Ground-state bootstrap of a Kerr oscillator with one- and three-photon driving

A bosonic mode a has, with no cut-off on the number of quanta,
  H = a†²a² − 0.25(a† + a) − 0.25(a†³ + a³) − 0.5(a†²a + a†a²).
Bound its lowest eigenvalue E₀ on both sides.

Bounds, including derived ones, are rounded outwards (lower ones down, upper ones up). Widths and growth factors come from the printed numbers, and keep two significant digits.

Means are taken in a ground state, averaged over complex conjugation, so they are real. The equation of motion is
  [a, H] = 2a†a² − 0.75a†² − a†a − 0.5a² − 0.25
For y(m, n) = ⟨a†ᵐaⁿ⟩, stationarity is the recursion
  2(m − n) y(m + 1, n + 1) + 0.75n y(m + 2, n − 1) − 0.5(m − 2n) y(m + 1, n) − 0.5(2m − n) y(m, n + 1) − 0.75m y(m − 1, n + 2) + (m − n)(m + n − 1) y(m, n) + 0.75n(n − 1) y(m + 1, n − 2) + 0.25n(2n − 1) y(m, n − 1) − 0.25m(2m − 1) y(m − 1, n) − 0.75m(m − 1) y(m − 2, n + 1) + 0.25n(n − 2)(n − 1) y(m, n − 3) − 0.25m(m − 2)(m − 1) y(m − 3, n) = 0
Some of its first cases, as ⟨[O, H]⟩ = 0, are
  O = a: 2⟨a†a²⟩ − 1.25⟨a²⟩ − ⟨a†a⟩ − 0.25 = 0
  O = a²: 4⟨a†a³⟩ − ⟨a³⟩ − 3.5⟨a†a²⟩ + 2⟨a²⟩ − 3⟨a⟩ = 0
  O = a†a²: 2⟨a†²a³⟩ + 0.75⟨a⁴⟩ − 1.5⟨a†a³⟩ − 1.5⟨a†²a²⟩ + 2⟨a†a²⟩ − 1.25⟨a²⟩ − 1.5⟨a†a⟩ = 0
  O = a³: 6⟨a†a⁴⟩ − 1.5⟨a⁴⟩ − 3⟨a†a³⟩ − 2.25⟨a†²a²⟩ + 6⟨a³⟩ − 3.75⟨a²⟩ − 4.5⟨a†a⟩ − 1.5 = 0
No operator lowers the ground energy, so ⟨O†[H, O]⟩ ≥ 0:
  O = a: −2⟨a†²a²⟩ + 0.75⟨a³⟩ + 1.5⟨a†a²⟩ + 0.25⟨a⟩ ≥ 0
  O = a†: 2⟨a†²a²⟩ − 0.75⟨a³⟩ − 1.5⟨a†a²⟩ + 4⟨a†a⟩ − 2.25⟨a⟩ ≥ 0
  O = a†a: 2.25⟨a³⟩ + 0.5⟨a†a²⟩ + 0.25⟨a⟩ ≥ 0
  O = a²: −4⟨a†³a³⟩ + 1.5⟨a†a⁴⟩ + 3⟨a†²a³⟩ − 2⟨a†²a²⟩ + 1.5⟨a³⟩ + 1.5⟨a†a²⟩ ≥ 0
  O = a†²: 4⟨a†³a³⟩ − 1.5⟨a†a⁴⟩ − 3⟨a†²a³⟩ + 26⟨a†²a²⟩ − 4.5⟨a³⟩ − 15.5⟨a†a²⟩ + 32⟨a†a⟩ − 13⟨a⟩ + 4 ≥ 0

For a short certificate, H equals −1.214 + v†Gv, where the positive pivots of G's Gaussian elimination show that it is a sum of squares:
  v = (a², a†a, a†², a, a†, 1), G = [0.52067, 0.0935, 0, −0.5025, −0.1915, −0.022; 0.0935, 0.4595, −0.0935, 0.18624, −0.2235, −0.675; 0, −0.0935, 0.01983, −0.0585, 0.03976, 0.142; −0.5025, 0.18624, −0.0585, 0.65938, 0.067, −0.3999; −0.1915, −0.2235, 0.03976, 0.067, 0.1518, 0.29388; −0.022, −0.675, 0.142, −0.3999, 0.29388, 1.02254], pivots ≈ 0.52, 0.44, 8.3×10⁻⁵, 0.0016, 1.9×10⁻⁴, 0.0015
So E₀ ≥ −1.214.

By themselves, squares O†O with O above degree 2 add nothing, since their leading terms can't cancel. They count in the rows that impose both ⟨O†O⟩ ≥ 0 and ⟨O†[H, O]⟩ ≥ 0. The table has the least and greatest ⟨H⟩ that the constraints allow, for all O up to a degree, from exactly checked semidefinite duals. The width between them is relative to 0.0870, the best upper bound's gain over the best coherent state, whose energy is about −1.1188.

constraints | free moments | lower | upper | width | seconds
squares only | 8 | −1.2117 | none | — | 0.009
both, degree 2 | 8 | −1.2117 | −0.0644 | 13 | 0.02
both, degree 3 | 11 | −1.20619 | −1.0109 | 2.2 | 0.04
both, degree 4 | 14 | −1.2058198024 | −1.20581947 | 3.8×10⁻⁶ | 0.06
both, degree 5 | 17 | −1.2058198016 | −1.2058198015 | 1.1×10⁻⁹ | 0.1

A trial state with 70 oscillator states gives E₀ ≤ −1.2058198015. With constraints left out at degree 4, each bound's distance from the opposite end of the best interval, [−1.2058198016, −1.2058198015], grows by the factor in brackets:

restriction | lower | upper
O above degree 2 only annihilates | −1.2098 (×4.4×10⁶) | −0.6442 (×1.7×10⁶)
O above degree 2 has at most one creation operator | −1.205841 (×24000) | −1.2030 (×8500)
⟨O†[H, O]⟩ ≥ 0 only to degree 3, stationarity kept | −1.205819823 (×24) | −1.2058157 (×12)
⟨O†O⟩ only to degree 3 | −1.20602 (×2.2×10⁵) | −1.2021 (×11000)

With ⟨H⟩ at most the trial state's energy, the constraints bound other means, beside uncertified values.

mean of | certified at degree 4 | an optimum with squares only
a†a | [1.55024, 1.55025] | 1.56
a†²a² | [1.99432, 1.99433] | 1.98
a† + a | [2.36407, 2.36408] | 2.35
a†² + a² | [2.69438, 2.69439] | 2.65

The best coherent state, rounded to a = 1.2, gives E₀ ≤ −1.1184. The ratio ⟨a†²a²⟩/⟨a†a⟩² is in [0.8298, 0.8299], so the number distribution is narrower than Poisson's.